# Superexchange as a rigorous lower bound: the π electrons of the molecule CC(=O)C=N with its C4–N bond stretched to 1.40 Å

The molecule C₃H₅NO (SMILES CC(=O)C=N, with its heavy atoms numbered from the left), with its C4–N bond stretched from 1.25 to 1.40 Å. Bond lengths in Å: C2–O 1.21. We keep 4 electrons in 4 atom-centred combinations of RHF/6-31G orbitals, and freeze the other 34. They are 1 = p(C2), 2 = p(O), 3 = p(C4), 4 = p(N). Only the Coulomb integrals (pp|qq) are kept, and the mean field of the others is included in h.

H = Σ h_pq E_pq + ½ Σ (pq|rs) (E_pq E_rs − δ_qr E_ps), where E_pq = a†_p↑ a_q↑ + a†_p↓ a_q↓. It is defined by these rounded integrals, in units of 10 millihartree, with h_pq = h_qp and (pq|rs) = (qp|rs) = (rs|pq). Any others are zero.
h11 = −125, h22 = −147, h33 = −123, h44 = −120, h12 = −18, h13 = −12, h14 = 1, h23 = 2, h34 = −13
(11|11) = 65, (11|22) = 37, (11|33) = 30, (11|44) = 20, (22|22) = 81, (22|33) = 21, (22|44) = 18, (33|33) = 61, (33|44) = 33, (44|44) = 71

Proved bounds are rounded outwards, and the gaps between them come from the printed numbers. Means, estimates and other approximate numbers below are rounded one at a time, so a list of them can miss its exact total in the last digit, and one that shows as zero may just be small. The bounds and gains that are used to compare choices come from unrounded coefficients, so a proof with rounded ones can differ from them. Choices that are combined are tuned again together, so their gains do not simply add.

The aim is to bound the lowest energy E of 4 electrons from below, starting from the limit of weak hopping. Write n_p = E_pp, T_pq = E_pq + E_qp and S_p for the spin in orbital p, with numbers in place of subscripts, as in T12.

## Charges, spins and hops

H = D − 18 T12 − 12 T13 + T14 + 2 T23 − 13 T34,
where D depends only on the occupations. It is Σ h_pp n_p, plus (pp|pp) for each doubly occupied orbital, plus (pp|qq) n_p n_q for each p < q.

Writing the occupations of orbitals 1 to 4 in a row, D is lowest for 1111, where it is −356. If the hops t T_pq between two singly occupied orbitals lead to occupations that are higher by Δ and Δ′, second-order perturbation theory lowers their singlet by J ≈ 2t²/Δ + 2t²/Δ′. That is Anderson's superexchange, which is an estimate and not a bound.

| hop | t | rise in D | estimated J |
| --- | --- | --- | --- |
| T12 | −18 | 61 (to 2011), 11 (to 0211) | 69.53 |
| T13 | −12 | 36 (to 2101), 30 (to 0121) | 17.60 |
| T14 | 1 | 56 (to 2110), 40 (to 0112) | 0.09 |
| T23 | 2 | 28 (to 1201), 72 (to 1021) | 0.40 |
| T34 | −13 | 38 (to 1120), 28 (to 1102) | 20.97 |

## A trial state

H is small enough to diagonalize numerically, so we use the ground state to choose the total spin and up to six ways to pair the spins. Start from a spin state Φ with the occupations 1111, creating the electrons in the order of their orbitals. A bracket [pq] means that the spins of p and q are ↑↓ − ↓↑. Then mix in the hops, with amplitudes that are tuned between 0 and twice the estimate −t/Δ, and rounded:
Φ = 10[12][34] + [13][24]
X = 0.23 E12 + 0.64 E21 + 0.25 E13 + 0.21 E31 − 0.05 E41 − 0.14 E23 + 0.3 E34 + 0.32 E43
ψ = (1 + X + X²/2) Φ
Summing exactly over its determinants gives, for the main couplings and hops,
⟨S1·S2⟩ ≈ −0.48, ⟨S1·S3⟩ ≈ −0.05, ⟨S3·S4⟩ ≈ −0.58
⟨T12⟩ ≈ 1.62, ⟨T13⟩ ≈ 0.42, ⟨T34⟩ ≈ 1.48
The hops contribute −53.49 to its energy and the rest of H −343.60, both rounded up, so E ≤ −397.09.

## Completing the square on each hop

When orbitals p and q hold two electrons, T_pq connects only their singlet |s⟩ to |20⟩ and |02⟩, each with the amplitude √2. For any α, α′ > 0 take the vectors x = α|20⟩ + √2 t|s⟩ and y = α′|02⟩ + √2 t|s⟩. The nonnegative operator xx†/α + yy†/α′ is then that part of t T_pq, plus α|20⟩⟨20| + α′|02⟩⟨02| + J|s⟩⟨s|. When they hold one or three electrons, T_pq has the eigenvalues ±1, so t T_pq + |t| ≥ 0. Altogether,
t T_pq ≥ −F(n_p, n_q) − J |s⟩⟨s|, with J = 2t²/α + 2t²/α′,
where F(2, 0) = α, F(0, 2) = α′, F = |t| when n_p + n_q is odd, and F = 0 otherwise. On singly occupied orbitals |s⟩⟨s| = ¼ − S_p·S_q.

A larger α gives a smaller J, but it is taken from the energy of the ionic occupations, which mustn't sink below the rest. So α can be about Δ, less |t| for each other hop that the transfer leaves with an odd number of electrons, plus the spin energy that the transfer destroys. Occupations with two transfers limit the sum of two α, and at a fixed sum, Σ t²/α is least with each α in proportion to |t|. These values were tuned numerically, and each J is rounded up. To allow for rounding, the tuning for a proof keeps 1.5 millihartree to spare on all the occupations but those of Φ.

| hop | Σ of the sizes of the other hops at its ends | α | α′ | J |
| --- | --- | --- | --- | --- |
| T12 | 15 | 67 | 33 | 29.31 |
| T13 | 34 | 30 | 22 | 22.7 |
| T14 | 43 | 17 | 9.6 | 0.33 |
| T23 | 43 | 19 | 34 | 0.66 |
| T34 | 15 | 40 | 38 | 17.35 |

Now H is at least D − Σ F plus spin terms. These are −J/4 for each hop whose orbitals are both singly occupied, and the Heisenberg model
29.31 S1·S2 + 22.7 S1·S3 + 0.33 S1·S4 + 0.66 S2·S3 + 17.35 S3·S4

## Bounding the spins

Each S_p·S_q lies between −¾ and ¼, which gives about −52.76. But a spin can't satisfy all its couplings at once, so split the model into clusters and bound each whole. Three spins with the couplings a, b and c have their lowest doublet at −(a + b + c)/4 − ½ √(a² + b² + c² − ab − bc − ca), because adding (a + b + c)/4 leaves an operator whose square is constant on doublets. The formula for three spins also gives the lowest singlet of four spins, with a, b, c = J12 + J34, J13 + J24, J14 + J23 in terms of their couplings. Every level of four spins that isn't a singlet appears among the four states with one spin down.

- 29.31 S1·S2 + 22.7 S1·S3 + 0.33 S1·S4 + 0.66 S2·S3 + 17.35 S3·S4 has a, b, c = 46.66, 22.7, 0.99, so the lowest singlet is near −37.37, the lowest state with one spin down near −23.52 and the state with all spins up near 17.59. It is at least −37.38.

With −J/4 for each hop between lone spins, summed and rounded down, the spin terms in 1111 are at least −37.38 − 17.59 = −54.97.

## Checking the occupations

An empty or doubly occupied orbital has no spin, so it drops out of its clusters, and what is left of each is bounded in the same way, rounding down. What remains is a classical problem: to find the lowest total among the 19 ways to occupy the orbitals. The closest contenders are these.

| occupations | D − D(1111) | Σ F | spin terms, at least | total |
| --- | --- | --- | --- | --- |
| 1111 | 0 | 0 | −54.97 | −54.97 |
| 0211 | 11 | 48 | −17.36 | −54.36 |
| 1102 | 28 | 53 | −29.32 | −54.32 |
| 0220 | 42 | 95 | 0 | −53 |
| 0202 | 46 | 99.6 | 0 | −53.6 |
| 2002 | 82 | 135 | 0 | −53 |
| 2020 | 106 | 158 | 0 | −52 |

The other 12 have totals of at least −46.32. Hence E ≥ −356 − 54.97 = −410.97.

The lower bound is at most 13.88 below the upper bound. Evaluating each nonnegative part in ψ shows where that slack lies.

| part | slack |
| --- | --- |
| the squares for T12 | 1.78 |
| the squares for T13 | 4.64 |
| the squares for T34 | 1.72 |
| the squares for the weaker hops | 2.88 |
| the bounds on the spin terms | 0.56 |
| occupations whose total isn't the lowest | 2.28 |
| rounding of the total and of the rows above | 0.02 |

## Letting α depend on the other orbitals

A transfer can cost much less once other electrons have moved, and a single α has to respect the cheapest case. The least rise in D for each of the main hops between lone spins, first from 1111 and then from any occupations with one electron at each of its ends, is: T12, 11 and 4; T13, 30 and 1; T14, 40 and 18; T23, 28 and 6; T34, 28 and 21.

The other orbitals' occupations commute with T_pq, so its squares may depend on them. When they differ from those in 1111, use other values β and β′ in place of α and α′. The singlet then costs 2t²/β + 2t²/β′, and any excess over J, rounded up, becomes F(1, 1).

With everything optimized again and nothing rounded, the bound would be about −410.35 without any β. From there, using β for one hop would gain (computed, not proved): T12, 1.04; T13, 3.17; T14, 0.02; T23, 0.02; T34, 0.70. Doing it for all of these would gain 3.20. A hop can help with others though not alone, so start from all of them, and leave out each in turn, smallest gain first, if nine tenths of that total remains. Do it for T13.

| hop | α | α′ | J | β, β′ and F(1, 1) |
| --- | --- | --- | --- | --- |
| T12 | 79 | 29 | 30.55 | none |
| T13 | 53 | 47 | 11.57 | 19, 19, 18.75 |
| T14 | 11 | 11 | 0.37 | none |
| T23 | 22 | 22 | 0.73 | none |
| T34 | 44 | 34 | 17.63 | none |

The clusters become
- 30.55 S1·S2 + 11.57 S1·S3 + 0.37 S1·S4 + 0.73 S2·S3 + 17.63 S3·S4 has a, b, c = 48.18, 11.57, 1.1, so the lowest singlet is near −36.62, the lowest state with one spin down near −19.81 and the state with all spins up near 15.21. It is at least −36.63.

With −J/4 for each hop between lone spins, summed and rounded down, the spin terms in 1111 are at least −36.63 − 15.22 = −51.85.

| occupations | D − D(1111) | Σ F | spin terms, at least | total |
| --- | --- | --- | --- | --- |
| 1111 | 0 | 0 | −51.85 | −51.85 |
| 0211 | 11 | 44 | −17.64 | −50.64 |
| 1102 | 28 | 49 | −30.56 | −51.56 |
| 0121 | 30 | 81 | 0 | −51 |
| 2101 | 36 | 87 | 0 | −51 |
| 1120 | 38 | 59 | −30.56 | −51.56 |
| 0220 | 42 | 92 | 0 | −50 |
| 0202 | 46 | 96 | 0 | −50 |
| 2011 | 61 | 94 | −17.64 | −50.64 |
| 2002 | 82 | 132 | 0 | −50 |

The other 9 have totals of at least −50. Hence E ≥ −356 − 51.85 = −407.85.

The lower bound is at most 10.76 below the upper bound. Evaluating each nonnegative part in ψ shows where that slack lies.

| part | slack |
| --- | --- |
| the squares for T12 | 1.92 |
| the squares for T13 | 2.94 |
| the squares for T34 | 1.90 |
| the squares for the weaker hops | 3.02 |
| the bounds on the spin terms | 0.02 |
| occupations whose total isn't the lowest | 0.95 |
| rounding of the total and of the rows above | 0.01 |

## Result

So −407.85 ≤ E ≤ −397.09 is proved for this Hamiltonian. The window is 10.76 wide (about 108 millihartree). Diagonalizing in floating point gives E ≈ −398.69, which isn't part of the proof.

# The same method for the π electrons of the molecule CC(=O)C=N with its C4–N bond stretched to 1.60 Å

The molecule C₃H₅NO (SMILES CC(=O)C=N, with its heavy atoms numbered from the left), with its C4–N bond stretched from 1.25 to 1.60 Å. Bond lengths in Å: C2–O 1.21. We keep 4 electrons in 4 atom-centred combinations of RHF/6-31G orbitals, and freeze the other 34. They are 1 = p(C2), 2 = p(O), 3 = p(C4), 4 = p(N). Only the Coulomb integrals (pp|qq) are kept, and the mean field of the others is included in h.

H = Σ h_pq E_pq + ½ Σ (pq|rs) (E_pq E_rs − δ_qr E_ps), where E_pq = a†_p↑ a_q↑ + a†_p↓ a_q↓. It is defined by these rounded integrals, in units of 10 millihartree, with h_pq = h_qp and (pq|rs) = (qp|rs) = (rs|pq). Any others are zero.
h11 = −124, h22 = −146, h33 = −119, h44 = −115, h12 = −18, h13 = −11, h14 = 1, h23 = 2, h34 = −9
(11|11) = 65, (11|22) = 37, (11|33) = 30, (11|44) = 19, (22|22) = 81, (22|33) = 21, (22|44) = 17, (33|33) = 60, (33|44) = 30, (44|44) = 69

The aim is to bound the lowest energy E of 4 electrons from below, starting from the limit of weak hopping.

## Charges, spins and hops

H = D − 18 T12 − 11 T13 + T14 + 2 T23 − 9 T34,
where D depends only on the occupations. It is Σ h_pp n_p, plus (pp|pp) for each doubly occupied orbital, plus (pp|qq) n_p n_q for each p < q.

Writing the occupations of orbitals 1 to 4 in a row, D is lowest for 1111, where it is −350.

| hop | t | rise in D | estimated J |
| --- | --- | --- | --- |
| T12 | −18 | 61 (to 2011), 11 (to 0211) | 69.53 |
| T13 | −11 | 35 (to 2101), 30 (to 0121) | 14.98 |
| T14 | 1 | 57 (to 2110), 39 (to 0112) | 0.09 |
| T23 | 2 | 27 (to 1201), 72 (to 1021) | 0.41 |
| T34 | −9 | 41 (to 1120), 28 (to 1102) | 9.74 |

## A trial state

H is small enough to diagonalize numerically, so we use the ground state to choose the total spin and up to six ways to pair the spins. Start from a spin state Φ with the occupations 1111, creating the electrons in the order of their orbitals. A bracket [pq] means that the spins of p and q are ↑↓ − ↓↑. Then mix in the hops, with amplitudes that are tuned between 0 and twice the estimate −t/Δ, and rounded:
Φ = 10[12][34] + [13][24]
X = 0.25 E12 + 0.65 E21 + 0.26 E13 + 0.21 E31 − 0.05 E41 − 0.15 E23 + 0.22 E34 + 0.25 E43
ψ = (1 + X + X²/2) Φ
Summing exactly over its determinants gives, for the main couplings and hops,
⟨S1·S2⟩ ≈ −0.47, ⟨S1·S3⟩ ≈ −0.05, ⟨S3·S4⟩ ≈ −0.62
⟨T12⟩ ≈ 1.66, ⟨T13⟩ ≈ 0.46, ⟨T34⟩ ≈ 1.24
The hops contribute −46.00 to its energy and the rest of H −338.99, both rounded up, so E ≤ −384.99.

## Completing the square on each hop

These values were tuned numerically, and each J is rounded up.

| hop | Σ of the sizes of the other hops at its ends | α | α′ | J |
| --- | --- | --- | --- | --- |
| T12 | 14 | 68 | 32 | 29.78 |
| T13 | 30 | 28 | 24 | 18.73 |
| T14 | 38 | 17 | 9.4 | 0.34 |
| T23 | 38 | 18 | 34 | 0.68 |
| T34 | 14 | 33 | 30 | 10.31 |

Now H is at least D − Σ F plus spin terms. These are −J/4 for each hop whose orbitals are both singly occupied, and the Heisenberg model
29.78 S1·S2 + 18.73 S1·S3 + 0.34 S1·S4 + 0.68 S2·S3 + 10.31 S3·S4

## Bounding the spins

Each S_p·S_q lies between −¾ and ¼, which gives about −44.88. But a spin can't satisfy all its couplings at once, so split the model into clusters and bound each whole.

- 29.78 S1·S2 + 18.73 S1·S3 + 0.34 S1·S4 + 0.68 S2·S3 + 10.31 S3·S4 has a, b, c = 40.09, 18.73, 1.02, so the lowest singlet is near −31.90, the lowest state with one spin down near −22.97 and the state with all spins up near 14.96. It is at least −31.91.

With −J/4 for each hop between lone spins, summed and rounded down, the spin terms in 1111 are at least −31.91 − 14.96 = −46.87.

## Checking the occupations

What remains is a classical problem: to find the lowest total among the 19 ways to occupy the orbitals. The closest contenders are these.

| occupations | D − D(1111) | Σ F | spin terms, at least | total |
| --- | --- | --- | --- | --- |
| 1111 | 0 | 0 | −46.87 | −46.87 |
| 0211 | 11 | 46 | −10.32 | −45.32 |
| 1102 | 28 | 44 | −29.79 | −45.79 |
| 0220 | 45 | 89 | 0 | −44 |
| 0202 | 46 | 89.4 | 0 | −43.4 |
| 2002 | 82 | 126 | 0 | −44 |
| 2020 | 109 | 152 | 0 | −43 |

The other 12 have totals of at least −35.79. Hence E ≥ −350 − 46.87 = −396.87.

The lower bound is at most 11.88 below the upper bound.

| part | slack |
| --- | --- |
| the squares for T12 | 1.36 |
| the squares for T13 | 3.64 |
| the squares for T34 | 1.49 |
| the squares for the weaker hops | 2.47 |
| the bounds on the spin terms | 0.40 |
| occupations whose total isn't the lowest | 2.51 |
| rounding of the total and of the rows above | 0.01 |

## Letting α depend on the other orbitals

The least rise in D for each of the main hops between lone spins, first from 1111 and then from any occupations with one electron at each of its ends, is: T12, 11 and 4; T13, 30 and 3; T14, 39 and 19; T23, 27 and 7; T34, 28 and 21.

The other orbitals' occupations commute with T_pq, so its squares may depend on them. When they differ from those in 1111, use other values β and β′ in place of α and α′.

With everything optimized again and nothing rounded, the bound would be about −395.91 without any β. From there, using β for one hop would gain (computed, not proved): T12, 1.03; T13, 2.90; T14, 0.02; T23, 0.02; T34, 0.65. Doing it for all of these would gain 2.93. A hop can help with others though not alone, so start from all of them, and leave out each in turn, smallest gain first, if nine tenths of that total remains. Do it for T13.

| hop | α | α′ | J | β, β′ and F(1, 1) |
| --- | --- | --- | --- | --- |
| T12 | 80 | 30 | 29.7 | none |
| T13 | 47 | 42 | 10.92 | 17, 17, 17.56 |
| T14 | 10 | 10 | 0.4 | none |
| T23 | 21 | 21 | 0.77 | none |
| T34 | 40 | 27 | 10.05 | none |

The clusters become
- 29.7 S1·S2 + 10.92 S1·S3 + 0.4 S1·S4 + 0.77 S2·S3 + 10.05 S3·S4 has a, b, c = 39.75, 10.92, 1.17, so the lowest singlet is near −30.33, the lowest state with one spin down near −20.71 and the state with all spins up near 12.96. It is at least −30.34.

With −J/4 for each hop between lone spins, summed and rounded down, the spin terms in 1111 are at least −30.34 − 12.96 = −43.3.

| occupations | D − D(1111) | Σ F | spin terms, at least | total |
| --- | --- | --- | --- | --- |
| 1111 | 0 | 0 | −43.3 | −43.3 |
| 0211 | 11 | 44 | −10.06 | −43.06 |
| 1102 | 28 | 41 | −29.71 | −42.71 |
| 0121 | 30 | 72 | 0 | −42 |
| 2101 | 35 | 77 | 0 | −42 |
| 1120 | 41 | 54 | −29.71 | −42.71 |
| 0220 | 45 | 87 | 0 | −42 |
| 0202 | 46 | 88 | 0 | −42 |
| 2011 | 61 | 94 | −10.06 | −43.06 |
| 2002 | 82 | 124 | 0 | −42 |

The other 9 have totals of at least −42. Hence E ≥ −350 − 43.3 = −393.3.

The lower bound is at most 8.31 below the upper bound.

| part | slack |
| --- | --- |
| the squares for T12 | 1.25 |
| the squares for T13 | 2.41 |
| the squares for T34 | 1.44 |
| the squares for the weaker hops | 2.56 |
| the bounds on the spin terms | 0.03 |
| occupations whose total isn't the lowest | 0.61 |
| rounding of the total and of the rows above | 0.01 |

## Result

So −393.30 ≤ E ≤ −384.99 is proved for this Hamiltonian. The window is 8.31 wide (about 83 millihartree). Diagonalizing in floating point gives E ≈ −385.87, which isn't part of the proof.

# The same method for the π electrons of the molecule CC(=O)C=N with its C4–N bond stretched to 2.60 Å

The molecule C₃H₅NO (SMILES CC(=O)C=N, with its heavy atoms numbered from the left), with its C4–N bond stretched from 1.25 to 2.60 Å. Bond lengths in Å: C2–O 1.21. We keep 4 electrons in 4 atom-centred combinations of RHF/6-31G orbitals, and freeze the other 34. They are 1 = p(C2), 2 = p(O), 3 = p(C4), 4 = p(N). Only the Coulomb integrals (pp|qq) are kept, and the mean field of the others is included in h.

H = Σ h_pq E_pq + ½ Σ (pq|rs) (E_pq E_rs − δ_qr E_ps), where E_pq = a†_p↑ a_q↑ + a†_p↓ a_q↓. It is defined by these rounded integrals, in units of 10 millihartree, with h_pq = h_qp and (pq|rs) = (qp|rs) = (rs|pq). Any others are zero.
h11 = −122, h22 = −143, h33 = −111, h44 = −96, h12 = −18, h13 = −11, h23 = 2, h34 = −2
(11|11) = 65, (11|22) = 37, (11|33) = 30, (11|44) = 14, (22|22) = 81, (22|33) = 21, (22|44) = 14, (33|33) = 58, (33|44) = 20, (44|44) = 67

The aim is to bound the lowest energy E of 4 electrons from below, starting from the limit of weak hopping.

## Charges, spins and hops

H = D − 18 T12 − 11 T13 + 2 T23 − 2 T34,
where D depends only on the occupations. It is Σ h_pp n_p, plus (pp|pp) for each doubly occupied orbital, plus (pp|qq) n_p n_q for each p < q.

Writing the occupations of orbitals 1 to 4 in a row, D is lowest for 1111, where it is −336.

| hop | t | rise in D | estimated J |
| --- | --- | --- | --- |
| T12 | −18 | 58 (to 2011), 14 (to 0211) | 57.46 |
| T13 | −11 | 34 (to 2101), 29 (to 0121) | 15.46 |
| T23 | 2 | 29 (to 1201), 68 (to 1021) | 0.39 |
| T34 | −2 | 46 (to 1120), 39 (to 1102) | 0.38 |

## A trial state

H is small enough to diagonalize numerically, so we use the ground state to choose the total spin and up to six ways to pair the spins. Start from a spin state Φ with the occupations 1111, creating the electrons in the order of their orbitals. A bracket [pq] means that the spins of p and q are ↑↓ − ↓↑. Then mix in the hops, with amplitudes that are tuned between 0 and twice the estimate −t/Δ, and rounded:
Φ = 5[12][34] + [13][24]
X = 0.32 E12 + 0.69 E21 + 0.33 E13 + 0.29 E31 − 0.12 E23 − 0.02 E32 + 0.05 E34 + 0.05 E43
ψ = (1 + X + X²/2) Φ
Summing exactly over its determinants gives, for the main couplings and hops,
⟨S1·S2⟩ ≈ −0.45, ⟨S1·S3⟩ ≈ −0.10
⟨T12⟩ ≈ 1.68, ⟨T13⟩ ≈ 0.62
The hops contribute −37.64 to its energy and the rest of H −326.63, both rounded up, so E ≤ −364.27.

## Completing the square on each hop

These values were tuned numerically, and each J is rounded up.

| hop | Σ of the sizes of the other hops at its ends | α | α′ | J |
| --- | --- | --- | --- | --- |
| T12 | 13 | 77 | 33 | 28.06 |
| T13 | 22 | 33 | 39 | 13.54 |
| T23 | 31 | 31 | 57 | 0.4 |
| T34 | 13 | 12 | 10 | 1.47 |

Now H is at least D − Σ F plus spin terms. These are −J/4 for each hop whose orbitals are both singly occupied, and the Heisenberg model
28.06 S1·S2 + 13.54 S1·S3 + 0.4 S2·S3 + 1.47 S3·S4

## Bounding the spins

Each S_p·S_q lies between −¾ and ¼, which gives about −32.60. But a spin can't satisfy all its couplings at once, so split the model into clusters and bound each whole.

- 28.06 S1·S2 + 13.54 S1·S3 + 0.4 S2·S3 + 1.47 S3·S4 has a, b, c = 29.53, 13.54, 0.4, so the lowest singlet is near −23.50, the lowest state with one spin down near −22.15 and the state with all spins up near 10.87. It is at least −23.51.

With −J/4 for each hop between lone spins, summed and rounded down, the spin terms in 1111 are at least −23.51 − 10.87 = −34.38.

## Checking the occupations

What remains is a classical problem: to find the lowest total among the 19 ways to occupy the orbitals. The closest contenders are these.

| occupations | D − D(1111) | Σ F | spin terms, at least | total |
| --- | --- | --- | --- | --- |
| 1111 | 0 | 0 | −34.38 | −34.38 |
| 0211 | 14 | 46 | −1.48 | −33.48 |
| 0121 | 29 | 61 | 0 | −32 |
| 1201 | 29 | 62 | 0 | −33 |
| 0220 | 51 | 84 | 0 | −33 |
| 2011 | 58 | 90 | −1.48 | −33.48 |
| 2002 | 88 | 120 | 0 | −32 |
| 2020 | 113 | 146 | 0 | −33 |

The other 11 have totals of at least −21. Hence E ≥ −336 − 34.38 = −370.38.

The lower bound is at most 6.11 below the upper bound.

| part | slack |
| --- | --- |
| the squares for T12 | 0.49 |
| the squares for T13 | 1.99 |
| the squares for the weaker hops | 2.67 |
| the bounds on the spin terms | 0.07 |
| occupations whose total isn't the lowest | 0.88 |
| rounding of the total and of the rows above | 0.01 |

## Letting α depend on the other orbitals

The least rise in D for each of the main hops between lone spins, first from 1111 and then from any occupations with one electron at each of its ends, is: T12, 14 and 5; T13, 29 and 7; T23, 29 and 16; T34, 39 and 30.

The other orbitals' occupations commute with T_pq, so its squares may depend on them. When they differ from those in 1111, use other values β and β′ in place of α and α′.

With everything optimized again and nothing rounded, the bound would be about −369.89 without any β. From there, using β for one hop would gain (computed, not proved): T12, 1.10; T13, 1.38; T23, 0.00; T34, 0.62. Doing it for all of these would gain 1.39. A hop can help with others though not alone, so start from all of them, and leave out each in turn, smallest gain first, if nine tenths of that total remains. Do it for T13.

| hop | α | α′ | J | β, β′ and F(1, 1) |
| --- | --- | --- | --- | --- |
| T12 | 76 | 32 | 28.78 | none |
| T13 | 44 | 39 | 11.71 | 13, 13, 25.53 |
| T23 | 30 | 31 | 0.53 | none |
| T34 | 37 | 30 | 0.49 | none |

The clusters become
- 28.78 S1·S2 + 11.71 S1·S3 + 0.53 S2·S3 + 0.49 S3·S4 has a, b, c = 29.27, 11.71, 0.53, so the lowest singlet is near −22.92, the lowest state with one spin down near −22.46 and the state with all spins up near 10.38. It is at least −22.93.

With −J/4 for each hop between lone spins, summed and rounded down, the spin terms in 1111 are at least −22.93 − 10.38 = −33.31.

| occupations | D − D(1111) | Σ F | spin terms, at least | total |
| --- | --- | --- | --- | --- |
| 1111 | 0 | 0 | −33.31 | −33.31 |
| 0211 | 14 | 45 | −0.5 | −31.5 |
| 1201 and one more with the same numbers | 29 | 61 | 0 | −32 |
| 2101 | 34 | 66 | 0 | −32 |
| 1102 | 39 | 43 | −28.79 | −32.79 |
| 1120 | 46 | 50 | −28.79 | −32.79 |
| 0220 | 51 | 82 | 0 | −31 |
| 2011 | 58 | 89 | −0.5 | −31.5 |
| 2002 | 88 | 119 | 0 | −31 |
| 2020 | 113 | 144 | 0 | −31 |

The other 8 have totals of at least −30. Hence E ≥ −336 − 33.31 = −369.31.

The lower bound is at most 5.04 below the upper bound.

| part | slack |
| --- | --- |
| the squares for T12 | 0.62 |
| the squares for T13 | 1.82 |
| the squares for the weaker hops | 1.82 |
| the bounds on the spin terms | 0.02 |
| occupations whose total isn't the lowest | 0.76 |

## Result

So −369.31 ≤ E ≤ −364.27 is proved for this Hamiltonian. The window is 5.04 wide (about 50 millihartree). Diagonalizing in floating point gives E ≈ −364.35, which isn't part of the proof.